Two fermions and an impurity in a one-dimensional trap

Two identical fermions A of mass 1 and an atom B of mass 6 move on a continuous line, each in a harmonic trap with ħ = ω = 1. Pairs repel by gδ(x − x′), with g(AB) = 1. E is the second level of even parity of the internal motion, without the centre of mass's ½.

Bounds are rounded outwards (lower ones down, upper ones up). Gaps come from the printed numbers.

In mass-scaled coordinates this is a plane oscillator, where a pair of reduced mass μ makes a δ line of strength γ = g√μ: 1√(6/7) = 0.92582 for AB. Each ordering fills a wedge of angle φ, with cos²φ = (1/2) × (6/7)/1² = 3/7 (49.107°) for AAB and cos²φ = (6/7) × (6/7)/6² = 1/49 (81.787°) for ABA. Free levels are 3, 5, 5, 7, 7, 7, 9, 9, …, and hard cores on all three pairs give 1 + 360°/81.787° in ABA, so 5 ≤ E ≤ 5.402.

In the free states with (3, 1) and (1, 3) quanta along and across AA, √π V = 2 × 0.92582 × [[108/343, 108/343], [108/343, 138/343]] ≈ [[0.583, 0.583], [0.583, 0.745]], with eigenvalues 0.075 and 1.253, so first order estimates 5 + 0.075/√π = 5.042.

Weinstein weakens each line by letting it act on only n Hermite modes. With G their free resolvent, each negative eigenvalue of 1/γ + G(ε) is a level lifted above ε. One mode for each line lifts this level by less than 0.01.

Rayleigh–Ritz with polynomials in each wedge's polar coordinates gives upper bounds. Gaps are relative to the shift from 5, about 0.0426.
n | trial functions | lower | upper | gap | time
1 | hard cores | 5.00 | 5.41 | 962% | 40 ms
2 | hard cores | 5.02 | 5.41 | 915% | 50 ms
4 | 36 | 5.042621 | 5.042665 | 0.10% | 50 ms
8 | 78 | 5.04262290 | 5.04262297 | 0.00016% | 60 ms
So 5.04262290 ≤ E ≤ 5.04262297.

The same methods enclose the other low levels of this symmetry.
level | free | bounds (lower at n = 8) | all cores hard
lowest | 3 | [3.590279, 3.590281] | 1 + 180°/49.107° ≈ 4.665 in AAB
third | 5 | [5.543068, 5.543073] | 3 + 180°/49.107° ≈ 6.665 in AAB
fourth | 7 | [7.037015, 7.037017] | 3 + 360°/81.787° ≈ 7.402 in ABA
fifth | 7 | [7.347003, 7.347004] | 1 + 360°/49.107° ≈ 8.331 in AAB
sixth | 7 | [7.512921, 7.512935] | 5 + 180°/49.107° ≈ 8.665 in AAB

Scaling all couplings:
g(AB) | lower at n = 16 | upper
0.1 | 5.0042585 | 5.0042586
0.5 | 5.0213546 | 5.0213547
2 | 5.0834066 | 5.0834067
10 | 5.2609899 | 5.2609901